Two-electron density-matrix bounds for chloroethylene (H₂CCHCl) with C2–Cl at 2.5 Å, (10e, 9o)

The model geometry is planar Cs, with these bond lengths in Å: C1–C2 1.32; C2–Cl 1.72; C1–H1 1.08; C1–H2 1.08; C2–H3 1.08. Angles: Cl–C2–C1 123°, H1–C1–C2 120°, H2–C1–C2 122°, H3–C2–C1 124°. Dihedral: H1–C1–C2–Cl 180°. From there C2–Cl is set to 2.5 Å, the pieces moving rigidly. H is the Coulomb Hamiltonian of 10 electrons in the 9 natural orbitals of a ¹A′ CASSCF/cc-pVDZ solution, with 11 inner orbitals (10 a′, 1 a″) kept full. This finite model is defined by its integrals in double precision, and its lower bounds say nothing about the continuum.

Orbitals (Cs labels; main atomic weights):
1 (a″): Cl 3pπ
2 (a′): σ(C1–H1); C1 2p 34%, H1 1s 30%, C2 2p 14%
3 (a′): σ(C2–H3); H3 1s 31%, C2 2p 24%, C2 2s 18%
4 (a″): π(C1–C2); C2 2p 51%, C1 2p 49%
5 (a′): σ(C2–Cl); Cl 3p 63%, C2 2p 29%
6 (a′): σ*(C2–Cl); C2 2p 45%, Cl 3p 37%
7 (a″): π*(C1–C2); C1 2p 51%, C2 2p 49%
8 (a′): σ*(C1–H1, C2–H3); H3 1s 36%, H1 1s 20%, C2 2p 17%
9 (a′): σ*(C1–H1, C2–H3); H1 1s 33%, C1 2p 20%, H3 1s 18%

The determinant Φ with occupations |222220000⟩ lies at −536.8574 hartree. E is H's lowest singlet eigenvalue, in millihartree (mEh) from there, and −E will be called the correlation energy. How closely does each positivity condition bound E, and what does it forbid?

Energy bounds are rounded outwards (lower ones down, upper ones up). The gaps and percentages that follow come from the printed numbers, and are rounded down where marked ≥.

⟨H⟩ is linear in the one- and two-electron density matrices (the moments), so its minimum under conditions that every state obeys is a lower bound, here certified in interval arithmetic. The minimizing moments are called the optimum. With annihilators a, occupations n = a†a and their total N, ⟨B†B⟩ ≥ 0 for any linear combination B of monomials aa (D), a†a† (Q) or a†a (G). For aaa (T1) or a†aa (T2), the three-electron terms cancel in ⟨B†B + BB†⟩ ≥ 0. The moments are spin-invariant, and obey the sum rules ⟨X(N − 10)⟩ = ⟨XS_z⟩ = 0 for X = 1 or a†a. So the 10 electrons form 15 singlet and 30 triplet pairs, and the 8 holes 10 and 18. The 918 distinct moments fill blocks of these sizes.
operators | A′ | A″
D, Q, spin 0 | 27 | 18
D, Q, spin 1 | 18 | 18
G, spin 0 | 45 | 36
G, spin 1 | 45 | 36
T1, spin 1/2 | 124 | 116
T1, spin 3/2 | 38 | 46
T2, spin 1/2 | 378 | 351
T2, spin 3/2 | 162 | 162

H couples Φ by V = 156 mEh to a function with occupations |222202000⟩ that lies Δ = 462 above it, so those two alone reach about Δ/2 − √(V² + Δ²/4) = −48. Full CI (2,688 ¹A′ functions) gives a state Ψ with the leading weights |222220000⟩ 0.858, |222202000⟩ 0.074, |222020200⟩ 0.033, |222111100⟩ 0.0064, |211220011⟩ 0.0043, |222002200⟩ 0.0031 and occupations 1.999, 1.981, 1.978, 1.914, 1.832, 0.172, 0.088, 0.020, 0.017. Ψ proves E ≤ −122.690 and is numerically exact, so a lower bound's gap to that is its own slack. Among cheaper upper bounds, CISD (123 functions) gives −112.1, CISDT (545 functions) gives −113.2 and CISDTQ (1,401 functions) gives −122.36.

In the ladder, Pauli caps each spin orbital at one electron. An eigenvalue is the least value of a condition's mean square over B with coefficients of norm 1, and the last column has those below −10⁻⁵ of the next two conditions, at each optimum.
conditions | E ≥ | gap | gap over −E | seconds | eigenvalues
D | −5642 | 5519.31 | 4499% | 0.3 | Q −4.0, G −20
D+Pauli | −4617 | 4494.31 | 3663% | 0.3 | Q −1.0, G −7.0
DQ | −620 | 497.31 | 405% | 0.3 | G −2.1, T1 −0.42
DG | −149.2 | 26.51 | 22% | 0.4 | Q −0.11, T1 −0.10
DQG | −136.34 | 13.65 | 11% | 0.5 | T1 −0.010, T2 −0.017
DQG+T1 | −126.75 | 4.06 | 3.3% | 1.3 | T2 −0.0050
DQG+T2 | −123.212 | 0.522 | 0.43% | 12 | T1 −0.00007
DQG+T1+T2 | −123.196 | 0.506 | 0.41% | 12 | –

D alone lets orbital 2 [σ(C1–H1)] hold 3.85 electrons, and Pauli closes 19% of the D gap.

The D+Pauli optimum violates Q, for example on orbital 1 [Cl 3pπ]. For B = a†₁↑a†₁↓, B†B = (1−n₁↑)(1−n₁↓) = 1 − n₁↑ − n₁↓ + n₁↑n₁↓ has the rounded mean 0.000 in Ψ, but −0.998 in that optimum. In all, Q closes 89% of the D+Pauli gap. Imposing this inequality alone gives E ≥ −4176, or 11% of the gain from Q.

The DQ optimum violates G, for example on orbitals 2 [σ(C1–H1)], 5 [σ(C2–Cl)], 6 [σ*(C2–Cl)] and 9 [σ*(C1–H1, C2–H3)]. Take B₁ = a†₅↑a₂↓ and B₂ = a†₆↑a₉↓.
rounded mean of | Ψ | DQ
B₁†B₁ = n₂↓(1−n₅↑) = n₂↓ − n₂↓n₅↑ | 0.083 | 0.048
B₂†B₂ = (1−n₆↑)n₉↓ = n₉↓ − n₆↑n₉↓ | 0.008 | 0.027
B₁†B₂ = a†₂↓a₅↑a†₆↑a₉↓ = a†₂↓a†₆↑a₉↓a₅↑ | 0.000 | −0.282
In the last column the cross term's size exceeds the Cauchy–Schwarz limit √(0.048×0.027) = 0.036. For B = B₁ + B₂, ⟨B†B⟩ = 0.048 + 0.027 − 2×0.282 = −0.489, against 0.091 in Ψ. In all, G closes 97% of the DQ gap. Imposing this 2×2 block alone gives E ≥ −613, or 1.4% of the gain from G. All of G on these 4 orbitals gives E ≥ −578, or 8.7% of that gain.

Q closes 49% of the DG gap. Its eigenvalue −0.11 at that optimum belongs to B = 0.59 a†₅↑a†₅↓ + 0.53 a†₁↑a†₁↓ + 0.37 a†₄↑a†₄↓ + 0.30 a†₆↑a†₆↓ + 0.28 a†₃↑a†₃↓ + …

The DQG optimum violates T1, for example on orbitals 4 [π(C1–C2)], 5 [σ(C2–Cl)], 6 [σ*(C2–Cl)] and 7 [π*(C1–C2)]. Take B₁ = a₆↑a₄↓a₄↑ and B₂ = a₇↑a₅↓a₄↑ (braces are anticommutators).
rounded mean of | Ψ | DQG
{B₁†, B₁} = n₄↑n₄↓n₆↑ + (1−n₄↑)(1−n₄↓)(1−n₆↑) = 1 − n₄↑ − n₄↓ − n₆↑ + n₄↑n₄↓ + n₄↑n₆↑ + n₄↓n₆↑ | 0.111 | 0.109
{B₂†, B₂} = n₄↑n₅↓n₇↑ + (1−n₄↑)(1−n₅↓)(1−n₇↑) | 0.005 | 0.002
{B₁†, B₂} = [n₄↑ + (1−n₄↑)]a†₄↓a†₆↑a₇↑a₅↓ = a†₄↓a†₆↑a₇↑a₅↓ | 0.018 | 0.027
In the last column the cross term's size exceeds the Cauchy–Schwarz limit √(0.109×0.002) = 0.015. For B = B₁ − 3B₂, ⟨B†B + BB†⟩ = 0.109 + 9×0.002 − 6×0.027 = −0.035, against 0.048 in Ψ. In all, T1 closes 70% of the DQG gap. Imposing this 2×2 block alone gives E ≥ −136.19, or 1.6% of the gain from T1. All of T1 on these 4 orbitals gives E ≥ −135.65, or 7.2% of that gain.

The DQG optimum violates T2, for example on orbitals 4 [π(C1–C2)], 5 [σ(C2–Cl)], 6 [σ*(C2–Cl)] and 7 [π*(C1–C2)]. Take B₁ = a†₆↓a₇↑a₅↑ and B₂ = a†₇↓a₇↑a₄↑.
rounded mean of | Ψ | DQG
{B₁†, B₁} = n₅↑(1−n₆↓)n₇↑ + (1−n₅↑)n₆↓(1−n₇↑) = n₆↓ − n₅↑n₆↓ + n₅↑n₇↑ − n₆↓n₇↑ | 0.112 | 0.111
{B₂†, B₂} = n₄↑n₇↑(1−n₇↓) + (1−n₄↑)(1−n₇↑)n₇↓ | 0.005 | 0.001
{B₁†, B₂} = −[n₇↑ + (1−n₇↑)]a†₅↑a†₇↓a₆↓a₄↑ = −a†₅↑a†₇↓a₆↓a₄↑ | −0.018 | −0.027
In the last column the cross term's size exceeds the Cauchy–Schwarz limit √(0.111×0.001) = 0.011. For B = B₁ + 3B₂, ⟨B†B + BB†⟩ = 0.111 + 9×0.001 − 6×0.027 = −0.042, against 0.049 in Ψ. In all, T2 closes 96% of the DQG gap. Imposing this 2×2 block alone gives E ≥ −135.97, or 2.8% of the gain from T2. All of T2 on these 4 orbitals gives E ≥ −135.53, or 6.2% of that gain.

T2 closes 88% of the DQG+T1 gap. Its eigenvalue −0.0050 at that optimum belongs to B = 0.57 a†₅↓a₆↓a₅↑ − 0.33 n₅↓a₅↑ − 0.30 n₅↑a₆↑ + 0.27 n₅↓a₆↑ + 0.21 n₆↓a₅↑ + …

The optima's moments, here and above, are uncertified. In this selection, n with no arrow counts both spins, and S is an orbital's spin.
rounded mean of | Ψ | DQG+T1+T2 | DQG+T1 | DQG | DQ
n₁ | 1.999 | 1.999 | 1.995 | 1.997 | 1.270
n₂ | 1.981 | 1.980 | 1.979 | 1.978 | 1.268
n₃ | 1.978 | 1.978 | 1.975 | 1.973 | 1.324
n₄ | 1.914 | 1.912 | 1.907 | 1.898 | 1.421
n₅ | 1.832 | 1.831 | 1.831 | 1.825 | 1.594
n₆ | 0.172 | 0.173 | 0.182 | 0.185 | 1.011
n₇ | 0.088 | 0.089 | 0.092 | 0.099 | 0.679
n₈ | 0.020 | 0.020 | 0.021 | 0.025 | 0.735
n₉ | 0.017 | 0.018 | 0.018 | 0.022 | 0.698
a†₆↑a†₆↓a₅↓a₅↑ | −0.267 | −0.267 | −0.268 | −0.274 | 0.001
a†₇↑a†₇↓a₄↓a₄↑ | −0.186 | −0.187 | −0.188 | −0.191 | −0.223
a†₈↑a†₈↓a₃↓a₃↑ | −0.048 | −0.048 | −0.047 | −0.051 | 0.079
S₆·S₇ | −0.005 | −0.006 | −0.006 | −0.005 | −0.058
S₈·S₉ | −0.005 | −0.005 | −0.004 | −0.005 | 0.110

So −123.196 ≤ E ≤ −122.690. CISD provably holds at least 112.1/136.34 ≥ 82.2% of the correlation energy by DQG, and 112.1/123.196 ≥ 90.9% by DQG+T1+T2.